Model of an ion on sidebands of two modes: lowest level of a sector

A doublet (σz = ±1, σ₊ = σ₋† = |↑⟩⟨↓|) couples to untruncated oscillators a and b. In units of a's quantum,
H = a†a + b†b + 2.5σz + 0.25(a²σ₊ + a†²σ₋) + 1.5(b†σ₊ + bσ₋).
Enclose the lowest energy E among the states that H connects to |0,0,↓⟩ (no quanta in a, none in b).

Bounds are rounded outwards (lower ones down, upper ones up). Gaps, misses and percentage errors come from the printed numbers.

a²σ₊ annihilates |0,0,↓⟩, and b†σ₊ and a†²σ₋ alternately generate |0,0,↓⟩, |0,1,↑⟩, |2,1,↓⟩, |2,2,↑⟩, |4,2,↓⟩, …. In this chain d(n) = ⟨n|H|n⟩ and β(n) = ⟨n−1|H|n⟩², counting sites from 0.
|2j,j,↓⟩: d(2j) = 2j + j − 2.5 = 3j − 2.5, β(2j) = 0.0625(2j)(2j−1).
|2j,j+1,↑⟩: d(2j+1) = 2j + (j+1) + 2.5 = 3j + 3.5, β(2j+1) = 2.25(j+1).
Thus d = −2.5, 3.5, 0.5, 6.5, 3.5, 9.5, 6.5, 12.5, … and β = 0, 2.25, 0.125, 4.5, 0.75, 6.75, 1.875, 9, ….

For any weight q > 0, a link can lower the energy by at most qψ(n)² + (β/q)ψ(n−1)², by a completed square. So H ≥ diag R, with R(n) = d(n) − q(n) − β(n+1)/q(n+1) and q(0) = 0. The weights q(2j) = 2j and q(2j+1) = 2.5(j+1) give
R(2j) = 3j − 2.5 − 2j − 0.9 = j − 3.4,
R(2j+1) = 3j + 3.5 − 2.5(j+1) − 0.0625(2j+1) = 0.375j + 0.9375.
So R = −3.4, 0.9375, −2.4, 1.3125, −1.4, … and E ≥ R(0) = −3.4.

Now keep sites 0 to 3 exact. Beyond site 3, R(n) ≥ R(4) = −1.4 ≥ x = −2.858, so there the pivots of H − x, eliminated inwards by p(n) = d(n) − x − β(n+1)/p(n+1), are at least q(n). From q(4) = 4, rounding down:
p(3): 9.358 − 0.75/4 → 9.17
p(2): 3.358 − 4.5/9.17 → 2.867
p(1): 6.358 − 0.125/2.867 → 6.314
p(0): 0.358 − 2.25/6.314 → 0.001
All are positive, so E ≥ −2.858. The state ψ = (50, −12, 1) has Σψ² = 2645 and Σdψ² = −6250 + 504 + 0.5 = −5745.5, and the links subtract 2(600√2.25 + 12√0.125) ≥ 1808.4, so ⟨H⟩ ≤ (−5745.5 − 1808.4)/2645 ≤ −2.855.

The coupling lowers the level by S = d(0) − E ≈ 0.356. Each row is a separate certificate, whose pivots keep more digits than the worked ones.
last site kept | lower (pivots) | upper (chain cut there) | gap/S | time
1 | −2.8575 | −2.8541 | 0.0096 | 3 ms
2 | −2.85681 | −2.85607 | 0.0021 | 3 ms
3 | −2.8564188 | −2.8564108 | 2.2e-5 | 4 ms
4 | −2.85641664 | −2.85641579 | 2.4e-6 | 4 ms
5 | −2.856416288 | −2.856416273 | 4.2e-8 | 4 ms

The bound −3.4 misses by 153% of S, of which 43% is ⟨R⟩ − R(0) and 57% the dropped squares. Uncertified, ⟨a†a⟩ ≈ 0.00171, ⟨b†b⟩ ≈ 0.0543 and ⟨σz⟩ ≈ −0.893.

Second-order perturbation theory about site 0 gives −2.5 − 2.25/6 ≈ −2.87500, which is too low by 5.2% of S. Fourth order adds (2.25/6²)(2.25/6 − 0.125/3) ≈ 0.02083, and the sum, −2.85417, is too high by 0.63% of S.

With the couplings scaled by λ, new round weights, and the miss and S taken from each row's upper bound:
λ | bound from the least R | E | its miss/S
0.25 | −2.5563 | [−2.5234, −2.5233] | 142%
0.5 | −2.7250 | [−2.5925, −2.5924] | 144%
1.5 | −4.525 | [−3.261, −3.260] | 166%
2 | −6.10 | [−3.78, −3.77] | 183%
3 | −11.50 | [−5.11, −5.10] | 246%